Bazley against Temple for masses 2, 1 and 200 and charges −1, −1 and 4

In the 3D continuum (ħ = 1), three particles with masses 2, 1 and 200 and charges −1, −1 and 4 have
H = p₁²/4 + p₂²/2 + p₃²/400 + 1/r₁₂ − 4/r₁₃ − 4/r₂₃.
E is the bottom of the spectrum at zero total momentum.

Final and intermediate bounds are rounded outwards (lower ones down, upper ones up), with the masses around a fixed centre rounded up. Gaps come from the printed bounds.

1. Bazley's projection. Since p₃² = (p₁ + p₂)² = p₁²/2 − p₂² + 2((1/2)p₁ + p₂)², the kinetic energy is at least that of masses 2.00 and 1.01 around a fixed centre. Without 1/r₁₂ the ground state is exp(−8r₁₃ − 4.04r₂₃), at −16 − 8.08 = −24.08, and the next level is 6.06 higher. That alone gives E ≥ −24.08. The bare ground state has ⟨r₁₂⟩ = 3/16 + 3/8.08 − (3·8² + 7·8·4.04 + 3·4.04²)/(2·12.04³) ≤ 0.4250, so by Cauchy–Schwarz 1/r₁₂ is at least 1/0.4250 times its projector. That lifts this one state and leaves the next level where it is.
E ≥ −24.08 + min(1/0.4250, 6.06) = −9234/425 ≥ −21.728. It also shows that H's second level is at least −18.02.

2. Unscreened exponents. For ψ = exp(−7.92r₁₃ − 3.98r₂₃),
Hψ/ψ = −23.798217 − 0.0004/r₁₃ − 0.0001/r₂₃ + 1/r₁₂ − 0.157608·cos θ, with θ the angle at 3.
1/r₁₃ has mean and standard deviation 7.92, and 1/r₂₃ has 3.98; cos θ has mean 0 and variance 1/3. These are independent. Particle 2's cloud has the potential 1/r − (3.98 + 1/r)e^(−7.96r), and ⟨1/r₁₂²⟩ = ∫k dk/((1 + k²/250.9056)(1 + k²/63.3616))².
⟨1/r₁₂⟩ = 7.92·3.98·(7.92² + 3·7.92·3.98 + 3.98²)/11.9³ ≈ 3.238499
⟨1/r₁₂²⟩ = 2·31.5216²·78.5668/46.886² − 8·31.5216⁴·ln(7.92/3.98)/46.886³ ≈ 18.29386, so Var(1/r₁₂) ≈ 7.8060
⟨1/(r₁₂r₁₃)⟩ = 7.92²·3.98·15.88/11.9² ≈ 27.99561, so their covariance is about 2.3467
⟨1/(r₁₂r₂₃)⟩ = 3.98²·7.92·19.82/11.9² ≈ 17.55905, so their covariance is about 4.6698
⟨cos θ/r₁₂⟩ = 31.5216²/11.9³ ≈ 0.58962
H's mean is −23.798217 − 0.0004·7.92 − 0.0001·3.98 + 3.238499, between −20.564 and −20.563, so E ≤ −20.563. Its variance, about (0.0004·7.92)² + (0.0001·3.98)² + 0.157608²/3 + 7.8060 − 0.0008·2.3467 − 0.0002·4.6698 − 0.315216·0.58962, is at most 7.626.
Temple's inequality, mean − variance/(second level − mean), gives E ≥ −20.564 − 7.626/(20.563 − 18.02) ≥ −23.563.

3. Screened exponents. For ψ = exp(−7.8r₁₃ − 3.3r₂₃),
Hψ/ψ = −20.834325 − 0.061/r₁₃ − 0.6835/r₂₃ + 1/r₁₂ − 0.1287·cos θ.
1/r₁₃ has mean and standard deviation 7.8, and 1/r₂₃ has 3.3.
⟨1/r₁₂⟩ = 7.8·3.3·(7.8² + 3·7.8·3.3 + 3.3²)/11.1³ ≈ 2.80337
⟨1/r₁₂²⟩ = 2·25.74²·71.73/49.95² − 8·25.74⁴·ln(7.8/3.3)/49.95³ ≈ 13.8566, so Var(1/r₁₂) ≈ 5.9977
⟨1/(r₁₂r₁₃)⟩ = 7.8²·3.3·14.4/11.1² ≈ 23.4650, so their covariance is about 1.5987
⟨1/(r₁₂r₂₃)⟩ = 3.3²·7.8·18.9/11.1² ≈ 13.0298, so their covariance is about 3.7787
⟨cos θ/r₁₂⟩ = 25.74²/11.1³ ≈ 0.48445
H's mean is −20.834325 − 0.061·7.8 − 0.6835·3.3 + 2.80337, between −20.763 and −20.762, so E ≤ −20.762. Its variance, about (0.061·7.8)² + (0.6835·3.3)² + 0.1287²/3 + 5.9977 − 0.122·1.5987 − 1.367·3.7787 − 0.2574·0.48445, is at most 5.832.
Temple's inequality gives E ≥ −20.763 − 5.832/(20.762 − 18.02) ≥ −22.890.

4. Retuned exponents, aimed at Temple's bound. For ψ = exp(−7.86r₁₃ − 3.6r₂₃),
Hψ/ψ = −22.111749 − 0.0307/r₁₃ − 0.382/r₂₃ + 1/r₁₂ − 0.14148·cos θ.
1/r₁₃ has mean and standard deviation 7.86, and 1/r₂₃ has 3.6.
⟨1/r₁₂⟩ = 7.86·3.6·(7.86² + 3·7.86·3.6 + 3.6²)/11.46³ ≈ 3.00109
⟨1/r₁₂²⟩ = 2·28.296²·74.7396/48.8196² − 8·28.296⁴·ln(7.86/3.6)/48.8196³ ≈ 15.7987, so Var(1/r₁₂) ≈ 6.7922
⟨1/(r₁₂r₁₃)⟩ = 7.86²·3.6·15.06/11.46² ≈ 25.5037, so their covariance is about 1.9151
⟨1/(r₁₂r₂₃)⟩ = 3.6²·7.86·19.32/11.46² ≈ 14.9853, so their covariance is about 4.1814
⟨cos θ/r₁₂⟩ = 28.296²/11.46³ ≈ 0.53198
H's mean is −22.111749 − 0.0307·7.86 − 0.382·3.6 + 3.00109, between −20.728 and −20.727, so E ≤ −20.727. Its variance, about (0.0307·7.86)² + (0.382·3.6)² + 0.14148²/3 + 6.7922 − 0.0614·1.9151 − 0.764·4.1814 − 0.28296·0.53198, is at most 5.286.
Temple's inequality gives E ≥ −20.728 − 5.286/(20.727 − 18.02) ≥ −22.681.

Result: −21.728 ≤ E ≤ −20.762. Relative to the trial state's total binding, 20.762, the gaps are 16.0% (no repulsion), 4.7% (Bazley), 13.5% (Temple, unscreened exponents), 10.2% (Temple, screened exponents) and 9.2% (Temple, retuned exponents). A large basis gives −20.810 (uncertified), 0.918 above the lower bound and 0.048 below the upper. By Eckart's inequality, the ground state's weight in exp(−7.8r₁₃ − 3.3r₂₃) is at least (20.762 − 18.02)/(21.728 − 18.02) ≥ 0.73.

Second case. Three particles with masses 2, 1 and 200 and charges −1/2, −1 and 4 have
H = p₁²/4 + p₂²/2 + p₃²/400 + 1/(2r₁₂) − 2/r₁₃ − 4/r₂₃.

1. Bazley's projection. Dropping p₃²/400 leaves the masses 2 and 1 around a fixed centre. Without 1/(2r₁₂) the ground state is exp(−4r₁₃ − 4r₂₃), at −4 − 8 = −12, and the next level is 3 higher. That alone gives E ≥ −12. The bare ground state has ⟨r₁₂⟩ = 35/(16·4) = 35/64, so by Cauchy–Schwarz 1/(2r₁₂) is at least (1/2)/(35/64) times its projector.
E ≥ −12 + min((1/2)/(35/64), 3) = −388/35 ≥ −11.086. It also shows that H's second level is at least −9.

2. Unscreened exponents. For ψ = exp(−3.96r₁₃ − 3.98r₂₃),
Hψ/ψ = −11.919405 − 0.0002/r₁₃ − 0.0001/r₂₃ + 1/(2r₁₂) − 0.078804·cos θ, with θ the angle at 3.
1/r₁₃ has mean and standard deviation 3.96, and 1/r₂₃ has 3.98; cos θ has mean 0 and variance 1/3. These are independent. Particle 2's cloud has the potential 1/r − (3.98 + 1/r)e^(−7.96r), and ⟨1/r₁₂²⟩ = ∫k dk/((1 + k²/62.7264)(1 + k²/63.3616))².
⟨1/r₁₂⟩ = 3.96·3.98·(3.96² + 3·3.96·3.98 + 3.98²)/7.94³ ≈ 2.48123
⟨1/r₁₂²⟩ = 2·15.7608²·31.522/0.1588² − 8·15.7608⁴·ln(3.98/3.96)/0.1588³ ≈ 10.5071, so Var(1/r₁₂) ≈ 4.3506
⟨1/(r₁₂r₁₃)⟩ = 3.96²·3.98·11.92/7.94² ≈ 11.8007, so their covariance is about 1.9750
⟨1/(r₁₂r₂₃)⟩ = 3.98²·3.96·11.9/7.94² ≈ 11.8404, so their covariance is about 1.9651
⟨cos θ/r₁₂⟩ = 15.7608²/7.94³ ≈ 0.49624
H's mean is −11.919405 − 0.0002·3.96 − 0.0001·3.98 + (1/2)·2.48123, between −10.680 and −10.679, so E ≤ −10.679. Its variance, about (0.0002·3.96)² + (0.0001·3.98)² + 0.078804²/3 + (1/4)·4.3506 − 0.0002·1.9750 − 0.0001·1.9651 − 0.078804·0.49624, is at most 1.051.
Temple's inequality, mean − variance/(second level − mean), gives E ≥ −10.680 − 1.051/(10.679 − 9) ≥ −11.306.

3. Screened exponents. For ψ = exp(−3.6r₁₃ − 3.8r₂₃),
Hψ/ψ = −10.5285 − 0.182/r₁₃ − 0.181/r₂₃ + 1/(2r₁₂) − 0.0684·cos θ.
1/r₁₃ has mean and standard deviation 3.6, and 1/r₂₃ has 3.8.
⟨1/r₁₂⟩ = 3.6·3.8·(3.6² + 3·3.6·3.8 + 3.8²)/7.4³ ≈ 2.31047
⟨1/r₁₂²⟩ = 2·13.68²·27.4/1.48² − 8·13.68⁴·ln(3.8/3.6)/1.48³ ≈ 9.11201, so Var(1/r₁₂) ≈ 3.7737
⟨1/(r₁₂r₁₃)⟩ = 3.6²·3.8·11.2/7.4² ≈ 10.0726, so their covariance is about 1.7549
⟨1/(r₁₂r₂₃)⟩ = 3.8²·3.6·11/7.4² ≈ 10.4424, so their covariance is about 1.6626
⟨cos θ/r₁₂⟩ = 13.68²/7.4³ ≈ 0.46182
H's mean is −10.5285 − 0.182·3.6 − 0.181·3.8 + (1/2)·2.31047, between −10.717 and −10.716, so E ≤ −10.716. Its variance, about (0.182·3.6)² + (0.181·3.8)² + 0.0684²/3 + (1/4)·3.7737 − 0.182·1.7549 − 0.181·1.6626 − 0.0684·0.46182, is at most 1.196.
Temple's inequality gives E ≥ −10.717 − 1.196/(10.716 − 9) ≥ −11.414.

4. Retuned exponents, aimed at Temple's bound. For ψ = exp(−3.8r₁₃ − 3.92r₂₃),
Hψ/ψ = −11.367716 − 0.081/r₁₃ − 0.0604/r₂₃ + 1/(2r₁₂) − 0.07448·cos θ.
1/r₁₃ has mean and standard deviation 3.8, and 1/r₂₃ has 3.92.
⟨1/r₁₂⟩ = 3.8·3.92·(3.8² + 3·3.8·3.92 + 3.92²)/7.72³ ≈ 2.41180
⟨1/r₁₂²⟩ = 2·14.896²·29.8064/0.9264² − 8·14.896⁴·ln(3.92/3.8)/0.9264³ ≈ 9.92779, so Var(1/r₁₂) ≈ 4.1110
⟨1/(r₁₂r₁₃)⟩ = 3.8²·3.92·11.64/7.72² ≈ 11.0553, so their covariance is about 1.8905
⟨1/(r₁₂r₂₃)⟩ = 3.92²·3.8·11.52/7.72² ≈ 11.2869, so their covariance is about 1.8326
⟨cos θ/r₁₂⟩ = 14.896²/7.72³ ≈ 0.48227
H's mean is −11.367716 − 0.081·3.8 − 0.0604·3.92 + (1/2)·2.41180, between −10.707 and −10.706, so E ≤ −10.706. Its variance, about (0.081·3.8)² + (0.0604·3.92)² + 0.07448²/3 + (1/4)·4.1110 − 0.081·1.8905 − 0.0604·1.8326 − 0.07448·0.48227, is at most 0.8807.
Temple's inequality gives E ≥ −10.707 − 0.8807/(10.706 − 9) ≥ −11.224.

Result: −11.086 ≤ E ≤ −10.716. Relative to the trial state's total binding, 10.716, the gaps are 12.0% (no repulsion), 3.5% (Bazley), 5.5% (Temple, unscreened exponents), 6.5% (Temple, screened exponents) and 4.7% (Temple, retuned exponents). A large basis gives −10.736 (uncertified). By Eckart's inequality, the ground state's weight in exp(−3.6r₁₃ − 3.8r₂₃) is at least (10.716 − 9)/(11.086 − 9) ≥ 0.82.